Quantum Max Cut on a graph with 12 vertices and 23 edges

On 12 qubits, hᵢⱼ = (1 − SWAPᵢⱼ)/2 projects on a singlet. Bound the top eigenvalue λ of Σ hᵢⱼ over the 23 edges 1–2, 1–3, 1–5, 2–3, 2–8, 2–10, 3–4, 3–11, 4–5, 4–8, 4–9, 5–6, 5–7, 6–7, 6–11, 6–12, 7–8, 7–12, 8–9, 9–10, 10–11, 10–12, 11–12.

Bounds are rounded outwards (lower ones down, upper ones up). Percentages come from the printed bounds, and the share of λ that the matching achieves is rounded down.

Any state's score bounds λ from below. A maximum cut, {1,2,4,7,9,11,12} | {3,5,6,8,10}, misses 1–2, 4–9, 5–6, 7–12, 11–12, and scores 18/2 as a product state. Singlets on the matching 1–3, 2–10, 4–5, 6–11, 7–12, 8–9 leave 1/4 on the other edges, and score 6 + 17/4 = 10.25.

From above, a star of d edges has Σh ≤ (d+1)/2, so the positive parts of 2⟨h⟩ − 1 form a fractional matching. Its dual, yᵢ + yⱼ ≥ 1 with y = 1/2 on every vertex, gives λ ≤ (23 + 6)/2 = 14.5.

Squares of Hermitian operators are nonnegative, and expand by h² = h and {hᵢⱼ, hᵢₖ} = (hᵢⱼ + hᵢₖ − hⱼₖ)/2. Images are under (1 9)(2 4)(3 8)(5 10)(6 12)(7 11).
  (5 − 2(h₁,₂ + h₂,₁₀) − h₂,₃ − 3h₂,₈)² = 25 − 10(h₁,₂ + h₂,₁₀) − 5.5h₂,₃ − 13.5h₂,₈ − (h₁,₃ + h₃,₁₀) − 3(h₁,₈ + h₈,₁₀) − 2h₁,₁₀ − 1.5h₃,₈, weight 11, 2 images
  (6 − 2h₁,₃ − h₂,₃ − 3(h₃,₄ + h₃,₁₁))² = 36 − 13h₁,₃ − 7h₂,₃ − 18(h₃,₄ + h₃,₁₁) − h₁,₂ − 3(h₁,₄ + h₁,₁₁) − 1.5(h₂,₄ + h₂,₁₁) − 4.5h₄,₁₁, weight 8, 2 images
  (7 − 4h₁,₅ − 2(h₄,₅ + h₅,₇) − 3h₅,₆)² = 49 − 26h₁,₅ − 15(h₄,₅ + h₅,₇) − 21h₅,₆ − 4(h₁,₄ + h₁,₇) − 6h₁,₆ − 3(h₄,₆ + h₆,₇) − 2h₄,₇, weight 4, 2 images
  (10 − 5(h₁,₅ + h₅,₆) − 3(h₄,₅ + h₅,₇))² = 100 − 47.5(h₁,₅ + h₅,₆) − 31.5(h₄,₅ + h₅,₇) − 7.5(h₁,₄ + h₁,₇ + h₄,₆ + h₆,₇) − 12.5h₁,₆ − 4.5h₄,₇, weight 4, 2 images
  (7 − 3(h₃,₁₁ + h₁₁,₁₂) − 4h₆,₁₁ − 2h₁₀,₁₁)² = 49 − 19.5(h₃,₁₁ + h₁₁,₁₂) − 24h₆,₁₁ − 14h₁₀,₁₁ − 6(h₃,₆ + h₆,₁₂) − 3(h₃,₁₀ + h₁₀,₁₂) − 4.5h₃,₁₂ − 4h₆,₁₀, weight 8, 2 images
  (3 − 2(h₁,₂ + h₁,₃ + h₂,₃))² = 9 − 6(h₁,₂ + h₁,₃ + h₂,₃), weight 30, 2 images
  (3 − 2(h₆,₇ + h₆,₁₂ + h₇,₁₂))² = 9 − 6(h₆,₇ + h₆,₁₂ + h₇,₁₂), weight 17, 2 images
The weighted sum is ≥ 0, with constant 2×11×25 + 2×8×36 + 2×4×49 + 2×4×100 + 2×8×49 + 2×30×9 + 2×17×9 = 3948. Dropping non-edges, each coefficient of −h should reach 298:
  1–2, 4–9: 11×10 + 8×1 + 30×6 = 298
  1–3, 8–9: 11×1 + 8×13 + 30×6 = 295, short by 3 each
  1–5, 9–10: 4×26 + 4×47.5 = 294, short by 4 each
  2–3, 4–8: 11×5.5 + 8×7 + 30×6 = 296.5, short by 1.5 each
  2–8, 3–4: 11×13.5 + 8×18 = 292.5, short by 5.5 each
  2–10, 4–5: 11×10 + 4×15 + 4×31.5 = 296, short by 2 each
  3–11, 7–8: 8×18 + 8×19.5 = 300
  5–6, 10–12: 4×21 + 4×47.5 + 8×3 = 298
  5–7, 10–11: 4×15 + 4×31.5 + 8×14 = 298
  6–7, 11–12: 4×3 + 4×7.5 + 8×19.5 + 17×6 = 300
  6–11, 7–12: 8×24 + 17×6 = 294, short by 4 each
  6–12: 2×8×6 + 2×17×6 = 300
Since h ≤ 1, λ ≤ (3948 + 40)/298 < 13.3826.

Diagonalization certifies 12.0205 ≤ λ ≤ 12.0206. Measured from the lower end, the stars are 21% off and these squares 11%. At level k of a hierarchy, a semidefinite program finds the best sum of squares of degree-k polynomials in Paulis or swaps:
  Pauli level 1 (36 moments): λ ≤ 17.1696, 43% off
  swap level 1 (801 moments, 0.3 s): λ ≤ 12.4641, 3.7% off
  Pauli level 2 (801 moments, 0.8 s): λ ≤ 12.2189, 1.7% off

Uncertified ⟨h⟩ at swap level 1 (in brackets, the top eigenstate), for one edge of each symmetry class: 0.53 (0.37) on 1–2, 0.51 (0.52) on 1–3, 0.69 (0.74) on 1–5, 0.42 (0.45) on 2–3, 0.66 (0.68) on 2–8, 0.59 (0.60) on 2–10, 0.60 (0.51) on 3–11, 0.51 (0.40) on 5–6, 0.47 (0.44) on 5–7, 0.42 (0.48) on 6–7, 0.64 (0.68) on 6–11, 0.42 (0.27) on 6–12. The relaxation puts 17.518 on the 55 pairs within {1…8,10,11,12}, where a total spin ≥ 1/2 allows (11 − 1)(11 + 3)/8 = 17.5. That constraint with its symmetry images gains almost nothing.

Total spin 6 scores 0. For each lower total spin S, the top eigenvalue, and its bound from swap level 1 with ⟨hS²⟩ = S(S+1)⟨h⟩ imposed:
  S = 5, irrep [11,1], dimension 12 − 1 = 11: 3.360; bound 3.474
  S = 4, irrep [10,2], dimension 66 − 12 = 54: 6.296; bound 6.640
  S = 3, irrep [9,3], dimension 220 − 66 = 154: 8.699; bound 9.130
  S = 2, irrep [8,4], dimension 495 − 220 = 275: 10.449; bound 10.901
  S = 1, irrep [7,5], dimension 792 − 495 = 297: 11.671; bound 12.025
  S = 0, irrep [6,6], dimension 924 − 792 = 132: 12.021; bound 12.452
Only S = 0 and 1 have bounds reaching λ.

By the printed squares alone, the matching achieves 10.25/13.3826 ≥ 76.5% of λ.